A trapped particle with a non-parabolic dispersion

(a) A particle in two dimensions has the energy K + r², with ħ = 1 and K = 2p⁶ − 9p², where p is the size of its momentum. Enclose its lowest level with angular momentum ℓ = 1, written E₀.
(b) As in (a), with ℓ = 2.
(c) As in (a), with ℓ = 3.

Bounds are rounded outwards (lower ones down, upper ones up). Gaps and percentages come from the rounded numbers as printed.

(a) In momentum space the trap acts as the kinetic energy and K as the potential. Renaming p as r gives H = −∇² + V. Here V = 2r⁶ − 9r². Writing ψ = re^(iθ)f(r) makes f a radial function in 4 dimensions, with ∇²f = f″ + 3f′/r and weight r³.

For real W(r), integrating ‖f′ + Wf‖² by parts gives H = A†A + U, with A = d/dr + W and U = V + div W − W², where div W = W′ + 3W/r (it is enough to treat f that vanish near r = 0). As A†A ≥ 0, E₀ ≥ inf U, and a number lies under U if the difference can be written with no negative term.

With W = ar³, U = (2 − a²)r⁶ + (6a − 9)r², and inf U is largest near a = 1.37. For W = 11r³/8,
  div W = 33r²/4 and W² = 121r⁶/64
  U = 7r⁶/64 − 3r²/4
  U + 189/250 = 7r⁶/64 − 3r²/4 + 189/250 = (r² − 3/2)²(7r²/64 + 43/512) + (125/512)(r² − 381/250)² ≥ 0
so E₀ ≥ −189/250 > −0.76.

Upper bound. The mean energy of any trial state is at least E₀. The state f = e^(−ar²/2) has ⟨rⁿ⁺²⟩/⟨rⁿ⟩ = (n + 4)/(2a), and kinetic energy 2a. So ⟨H⟩ = 2a + 48/a³ − 18/a, which has a minimum near a = 2.26, and a = 2 gives E₀ ≤ 4 + 6 − 9 = 1.

A more flexible state does better. Take f = (1 + 5r²)φ with φ = e^(−5r²/3), so that f′/φ = 20r/3 − 50r³/3. Averaging over the normalized φ², ⟨rⁿ⁺²⟩/⟨rⁿ⟩ = 3(n + 4)/20, so ⟨r²⟩ = 3/5, ⟨r⁴⟩ = 27/50, ⟨r⁶⟩ = 81/125, ⟨r⁸⟩ = 243/250 and ⟨r¹⁰⟩ = 2187/1250. Then
  norm = ⟨25r⁴ + 10r² + 1⟩ = 27/2 + 6 + 1 = 41/2
  kinetic = ⟨2500r⁶/9 − 2000r⁴/9 + 400r²/9⟩ = 180 − 120 + 80/3 = 260/3
  potential = ⟨50r¹⁰ + 20r⁸ − 223r⁶ − 90r⁴ − 9r²⟩ = 2187/25 + 486/25 − 18063/125 − 243/5 − 27/5 = −11448/125
and E₀ ≤ (260/3 − 11448/125)/(41/2) = −3688/15375 < −0.23.

So −0.76 ≤ E₀ ≤ −0.23, a gap of 7.8% of the height above the bottom of the well (6.80). Numerically (uncertified) E₀ ≈ −0.549. On the same scale the lower bound misses it by 3.1%, and the upper bounds 1.00 and −0.23 by 23% and 4.7%.

(b) Here V = 2r⁶ − 9r². Writing ψ = r²e^(2iθ)f(r) makes f a radial function in 6 dimensions, with ∇²f = f″ + 5f′/r and weight r⁵.

For real W(r), integrating ‖f′ + Wf‖² by parts gives H = A†A + U, with A = d/dr + W and U = V + div W − W², where div W = W′ + 5W/r (it is enough to treat f that vanish near r = 0).

With W = ar², U = 2r⁶ − a²r⁴ − 9r² + 7ar, and inf U is largest near a = 2.25. For W = 2r²,
  div W = 14r and W² = 4r⁴
  U = 2r⁶ − 4r⁴ − 9r² + 14r
  U = r(r − 4/3)²(2r³ + 16r²/3 + 20r/3 + 63/8) + 91r³/216 + 4r²/27 ≥ 0
so E₀ ≥ 0.

Upper bound. The state f = e^(−ar²/2) has ⟨rⁿ⁺²⟩/⟨rⁿ⟩ = (n + 6)/(2a), and kinetic energy 3a. So ⟨H⟩ = 3a + 120/a³ − 27/a, which has a minimum near a = 2.71, and a = 3 gives E₀ ≤ 9 + 40/9 − 9 = 40/9 < 4.45.

A more flexible state does better. Take f = (1 + 8r²)φ with φ = e^(−2r²), so that f′/φ = 12r − 32r³. Averaging over the normalized φ², ⟨rⁿ⁺²⟩/⟨rⁿ⟩ = (n + 6)/8, so ⟨r²⟩ = 3/4, ⟨r⁴⟩ = 3/4, ⟨r⁶⟩ = 15/16, ⟨r⁸⟩ = 45/32 and ⟨r¹⁰⟩ = 315/128. Then
  norm = ⟨64r⁴ + 16r² + 1⟩ = 48 + 12 + 1 = 61
  kinetic = ⟨1024r⁶ − 768r⁴ + 144r²⟩ = 960 − 576 + 108 = 492
  potential = ⟨128r¹⁰ + 32r⁸ − 574r⁶ − 144r⁴ − 9r²⟩ = 315 + 45 − 4305/8 − 108 − 27/4 = −2343/8
and E₀ ≤ (492 − 2343/8)/61 = 1593/488 < 3.27.

So 0.00 ≤ E₀ ≤ 3.27, a gap of 32% of the height above the bottom of the well (10.3). Numerically (uncertified) E₀ ≈ 3.000. On the same scale the lower bound misses it by 29%, and the upper bounds 4.45 and 3.27 by 14% and 2.6%.

(c) Here V = 2r⁶ − 9r². Writing ψ = r³e^(3iθ)f(r) makes f a radial function in 8 dimensions, with ∇²f = f″ + 7f′/r and weight r⁷.

For real W(r), integrating ‖f′ + Wf‖² by parts gives H = A†A + U, with A = d/dr + W and U = V + div W − W², where div W = W′ + 7W/r (it is enough to treat f that vanish near r = 0).

With W = ar, U = 2r⁶ − (a² + 9)r² + 8a, and inf U is largest near a = 2.51. For W = 2r,
  div W = 16 and W² = 4r²
  U = 2r⁶ − 13r² + 16
  U − 19/6 = 2r⁶ − 13r² + 77/6 = 2r²(r² − 3/2)² + 6(r² − 35/24)² + 7/96 ≥ 0
so E₀ ≥ 19/6 > 3.16.

Upper bound. Take f = φ = r³ e^(−5r²/2), so that f′/φ = 3/r − 5r. Averaging over the normalized φ², ⟨rⁿ⁺²⟩/⟨rⁿ⟩ = (n + 14)/10, so ⟨1/r²⟩ = 5/6, ⟨r²⟩ = 7/5 and ⟨r⁶⟩ = 504/125. Then
  kinetic = ⟨25r² − 30 + 9/r²⟩ = 35 − 30 + 15/2 = 25/2
  potential = ⟨2r⁶ − 9r²⟩ = 1008/125 − 63/5 = −567/125
and E₀ ≤ 25/2 − 567/125 = 1991/250 < 7.97.

So 3.16 ≤ E₀ ≤ 7.97, a gap of 32% of the height above the bottom of the well (15.0). Numerically (uncertified) E₀ ≈ 7.673. On the same scale the lower bound misses it by 30%, and the upper by 2.0%.